A particle in an octomino

· · · A B
· · C D ·
E F G · ·
H · · · ·

A to H are unit squares. Bound the lowest eigenvalue λ of the continuum −∇² in the lettered region, with ψ = 0 on its walls. Then bound the probabilities of some well-occupied squares.

Bounds, including those on probabilities, are rounded outwards (lower ones down, upper ones up). Gaps and the probabilities' ranges come from the printed bounds.

Enlarging the region lowers λ, so the enclosing 5×4 box gives λ ≥ π²(1/25 + 1/16) ≥ 1.011. Rounding it into a disc of the same area 8 also lowers it (Faber–Krahn), so λ ≥ 2.4048²π/8 ≥ 2.271. Along a wall-to-wall chord of length ℓ, the kinetic energy is at least π²/ℓ² per unit probability. Summed over the axis-parallel chords through a point, 1/ℓ² is 1/9 + 1/4 = 13/36 in E and G; 1/4 + 1/4 = 1/2 in A, C and D; 1/9 + 1 = 10/9 in F; 1/4 + 1 = 5/4 in B and H. So λ ≥ 13π²/36 ≥ 3.564.

The inscribed 3×1 rectangle EFG gives λ ≤ 10π²/9 ≤ 10.97. A better trial state mixes the normalized ground states of four rectangles, each extended by zero: u₁ on EFG (3×1, level 10.97), u₂ on CD (2×1, level 12.34), u₃ on CG (1×2, level 12.34) and u₄ on EH (1×2, level 12.34). Where they overlap, (∫uᵢuⱼ, ∫∇uᵢ·∇uⱼ) is (0.214, 0.767) for u₁u₃ and u₁u₄; (0.360, 1.78) for u₂u₃. These are rounded to the safe side, and ψ = 10u₁ + 4u₂ + 7u₃ + 5u₄ has ∫ψ² ≥ 261.52 and ∫|∇ψ|² ≤ 2491.36, so λ ≤ 9.527.

Hersch's method gives each shared edge its own number p, and adds p∫ψ² over that edge to the energy on one side and −p∫ψ² on the other, which changes nothing in total. Each square then separates into intervals with these Robin coefficients at their ends (∞ at walls), and λ is at least the lowest square's level. The table gives each interval's two coefficients and its ground state, with rounded constants and coordinates measured within the square, and adds up the exact levels, each rounded down.

square | x ends: ground state | y ends: ground state | level ≥
A | (∞, 2): sin(2.29x) | (−0.7, ∞): sin(0.921(1−y)) | 5.23 + 0.84 = 6.07
B | (−2, ∞): sinh(1.92(1−x)) | (∞, ∞): sin(πy) | −3.67 + 9.86 = 6.19
C | (∞, 0): sin(πx/2) | (0.6, ∞): sin(1.88(1−y)) | 2.46 + 3.53 = 5.99
D | (0, ∞): cos(πx/2) | (∞, 0.7): sin(1.92y) | 2.46 + 3.68 = 6.14
E | (∞, −0.7): sin(0.921x) | (2, ∞): sin(2.29(1−y)) | 0.84 + 5.23 = 6.07
F | (0.7, −1.9): cosh(1.94x + 0.38) | (∞, ∞): sin(πy) | −3.76 + 9.86 = 6.10
G | (1.9, ∞): sin(2.27(1−x)) | (∞, −0.6): sin(1.05y) | 5.14 + 1.10 = 6.24
H | (∞, ∞): sin(πx) | (∞, −2): sinh(1.92y) | 9.86 − 3.67 = 6.19

Hence λ ≥ 5.99, set by C. Subdividing tightens this. Each row below uses the optimal p on its grid for the lower bound, and Rayleigh–Ritz with piecewise biquadratic functions for the upper one. Graded parts grow as 1:3:5:… from both ends.

parts per side | numbers p | functions | lower | upper | gap/upper | time
1 | 7 | 15 | 6.11 | 8.21 | 26% | 5 ms
2 equal | 46 | 93 | 7.03 | 8.09 | 13% | 10 ms
4 equal | 220 | 441 | 7.53 | 8.01 | 6.0% | 20 ms
8 equal | 952 | 1905 | 7.77 | 7.98 | 2.6% | 70 ms
8 graded | 952 | 1905 | 7.85 | 7.96 | 1.4% | 70 ms
16 graded | 3952 | 7905 | 7.925 | 7.957 | 0.40% | 0.3 s

The certificate's 5.99 closes 55% of the gap between the chords' 3.564 and the upper bound 7.957.

Add a potential ±v where the ground state has probability P. As a trial state it gives λ(±v) ≤ λ ± vP, so with λ ≤ 7.957, Hersch's lower bounds on λ(+v) and λ(−v) confine P.

place | v | λ(+v) ≥ | λ(−v) ≥ | proved range of P | best trial state
C | 2 | 8.380 | 7.145 | 21.1% to 40.6% | 30.5%
D | 2 | 8.330 | 7.154 | 18.6% to 40.2% | 29.1%
G | 2 | 8.133 | 7.345 | 8.8% to 30.6% | 17.6%
A | 2 | 8.093 | 7.391 | 6.8% to 28.3% | 14.9%